Ground-state phase diagram of the Ising model on the stretched triangular lattice

The infinite stretched triangular lattice consists of the integer points (x, y) with x + y even, with metric R² = x² + 5y². Each site has a spin σ = ±1, and H = Σ J σᵢσⱼ + Σ Y σᵢσⱼσₖσₗ, counting each pair once, with couplings labelled by symmetry class. Y acts on every image of the rhombus (1,−1), (0,0), (2,0), (1,1) (1 per site).

class | R² | example | pairs per site
1 | 4 | (0,0) to (2,0) | 1
2 | 6 | (0,0) to (1,1) | 2
3 | 14 | (0,0) to (3,1) | 2

Bound the ground-state energy per site, E₀, for all real J₁, J₂, J₃ and Y.

With spatial averages C = ⟨σᵢσⱼ⟩ and U = ⟨σᵢσⱼσₖσₗ⟩, the energy per site is E = J₁C₁ + 2J₂C₂ + 2J₃C₃ + YU. An inequality that holds in every state of a small cluster can be averaged over all the cluster's symmetry images. That makes it a linear constraint on these moments in any configuration, periodic or not. Below, a, b, c, … are the values on a cluster's sites, in order, and brackets give the classes of their pairs.

On the triangle a (−2,0), b (0,0), c (1,1) [ab in class 1; bc in 2; ac in 3], ⟨(a−b+c)²⟩ = 3 − 2C₁ − 2C₂ + 2C₃ ≥ 1, as the sum is odd, so L₁ = 1 − C₁ − C₂ + C₃ ≥ 0.
On the sites of L₁, (b+c−a)² ≥ 1 gives L₂ = 1 − C₁ + C₂ − C₃ ≥ 0.
On the triangle a (0,0), b (2,0), c (1,1) [ab in 1; ac, bc in 2], (a+b−c)² ≥ 1 gives L₃ = 1 + C₁ − 2C₂ ≥ 0.
On the sites of L₁, (a+b−c)² ≥ 1 gives L₄ = 1 + C₁ − C₂ − C₃ ≥ 0.
On the sites of L₁, (a+b+c)² ≥ 1 gives L₅ = 1 + C₁ + C₂ + C₃ ≥ 0.
On the sites of L₃, (a+b+c)² ≥ 1 gives L₆ = 1 + C₁ + 2C₂ ≥ 0.
On the rhombus a (1,−1), b (0,0), c (2,0), d (1,1), add these lines, whose means follow the arrows:
  −(ab + ac + bd + cd) → −4C₂
  2abcd → 2U
Over 2⁴ states the least sum is −2, so L₇ = 1 − 2C₂ + U ≥ 0.
On the sites of L₇, add:
  ab + ac + bd + cd → 4C₂
  2abcd → 2U
Over 2⁴ states the least sum is −2, so L₈ = 1 + 2C₂ + U ≥ 0.
On a (1,−1), b (−2,0), c (0,0), d (2,0), e (1,1), add:
  −cd → −C₁
  −(ab + be) → −2C₃
  acde → U
Over 2⁵ states the least sum is −2, so L₉ = 2 − C₁ − 2C₃ + U ≥ 0.
On the sites of L₉, add:
  −cd → −C₁
  ab + be → 2C₃
  acde → U
Over 2⁵ states the least sum is −2, so L₁₀ = 2 − C₁ + 2C₃ + U ≥ 0.
On the sites of L₉, add:
  cd → C₁
  −(ab + be) → −2C₃
  −acde → −U
Over 2⁵ states the least sum is −2, so L₁₁ = 2 + C₁ − 2C₃ − U ≥ 0.
On the sites of L₉, add:
  cd → C₁
  ab + be → 2C₃
  −acde → −U
Over 2⁵ states the least sum is −2, so L₁₂ = 2 + C₁ + 2C₃ − U ≥ 0.
On a (0,0), b (2,0), c (−1,1), d (1,1), e (3,1), f (0,2), g (2,2), add:
  2(ab + fg) → 4C₁
  −(ac + ad + bd + be + cf + df + dg + eg) → −8C₂
  −2(ae + bc + cg + ef) → −8C₃
  2(acdf + bdeg) → 4U
Over 2⁷ states the least sum is −8, so L₁₃ = 2 + C₁ − 2C₂ − 2C₃ + U ≥ 0.
On the sites of L₁₃, add:
  2(ab + fg) → 4C₁
  ac + ad + bd + be + cf + df + dg + eg → 8C₂
  2(ae + bc + cg + ef) → 8C₃
  2(acdf + bdeg) → 4U
Over 2⁷ states the least sum is −8, so L₁₄ = 2 + C₁ + 2C₂ + 2C₃ + U ≥ 0.

These, with the obvious 1 − U ≥ 0, enclose a polytope with 11 vertices. As E is linear, its least value at a vertex bounds E₀ from below.

vertex | k with Lₖ = 0 | C₁ | C₂ | C₃ | U | E
I | 1, 2, 3, 4, 7, 9, 11, 13 | 1 | 1 | 1 | 1 | J₁ + 2J₂ + 2J₃ + Y
II | 1, 2, 5, 6, 8, 10, 12, 14 | 1 | −1 | −1 | 1 | J₁ − 2J₂ − 2J₃ + Y
III | 3, 4, 5, 6, 11, 12 | −1 | 0 | 0 | 1 | Y − J₁
IV | 2, 4, 6, 8, 9, 11, 13 | −1/3 | −1/3 | 1 | −1/3 | (6J₃ − J₁ − 2J₂ − Y)/3
V | 1, 2, 7, 8, 9, 10 | 1 | 0 | 0 | −1 | J₁ − Y
VI | 1, 3, 12 | 0 | 1/2 | −1/2 | 1 | J₂ − J₃ + Y
VII | 7, 8, 9, 13 | 0 | 0 | 1/2 | −1 | J₃ − Y
VIII | 2, 6, 11 | 0 | −1/2 | 1/2 | 1 | J₃ + Y − J₂
IX | 3, 4, 5, 6, 7, 8, 13, 14 | −1 | 0 | 0 | −1 | −J₁ − Y
X | 1, 3, 5, 7, 10, 12, 14 | −1/3 | 1/3 | −1 | −1/3 | (2J₂ − J₁ − 6J₃ − Y)/3
XI | 7, 8, 10, 14 | 0 | 0 | −1/2 | −1 | −J₃ − Y

Periodic structures realize these:
I: σ = +1 everywhere.
II: σ = −1 only where x ≡ 0 mod 2 (2-site cell).
III: σ = −1 only where x − y ≡ 0 mod 4 (2-site cell).
IV: σ = +1 only where x ≡ 0 mod 3 (3-site cell).
V: σ = −1 only where y ≡ 0, 1 mod 4 (4-site cell).
VI: σ = −1 only where x − y ≡ 0, 2 mod 8 (4-site cell).
VII: σ = +1 only where 3x − y ≡ 0 mod 8 (4-site cell).
VIII: σ = −1 only where 3x − y ≡ 0, 2 mod 8 (4-site cell).
IX: σ = −1 only where x ≡ 0, 1 mod 4 (4-site cell).
X: σ = −1 only where x ≡ 0, 1, 2 mod 6 (6-site cell).
XI: σ = −1 only at (0,0), (2,0), (1,1), (0,2), with periods (2,2), (6,−2) (8-site cell).

As all 11 are realized, the bound is always exact. A realized vertex is a ground state wherever no adjacent vertex (in brackets) is lower, for example:
IX: J₁ + J₂ + J₃ + Y ≥ 0 (I), J₁ + Y ≥ J₂ + J₃ (II), Y ≥ 0 (III), J₁ + 3J₃ + Y ≥ J₂ (IV), J₁ + J₃ ≥ 0 (VII), J₁ + J₂ + Y ≥ 3J₃ (X), J₁ ≥ J₃ (XI).
X: J₁ + J₂ + 3J₃ + Y ≥ 0 (I), J₁ + Y ≥ 2J₂ (II), 3J₃ + 2Y ≥ J₁ + J₂ (III), 2J₁ + 3J₃ ≥ J₂ + Y (V), J₁ + J₂ + 3J₃ + 4Y ≥ 0 (VI), 3J₃ ≥ J₁ + J₂ + Y (IX), J₁ + 3J₃ ≥ 2J₂ + 2Y (XI).
XI: J₁ + 2Y ≥ 2J₂ + J₃ (II), J₁ + J₃ ≥ 0 (V), J₃ ≥ J₁ (IX), 2J₂ + 2Y ≥ J₁ + 3J₃ (X).

The last table starts from the box in which each moment has its own range, and admits the Lₖ by cluster size. It counts the region's vertices and those that a structure realizes. The searches whose results were kept took 0.7 s.

inequalities | vertices | realized | relative volume
none | 16 | 2 | 6.86
up to 3 sites | 10 | 4 | 1.52
up to 4 sites | 11 | 7 | 1.11
up to 5 sites | 11 | 9 | 1.02
up to 7 sites | 11 | 11 | 1.00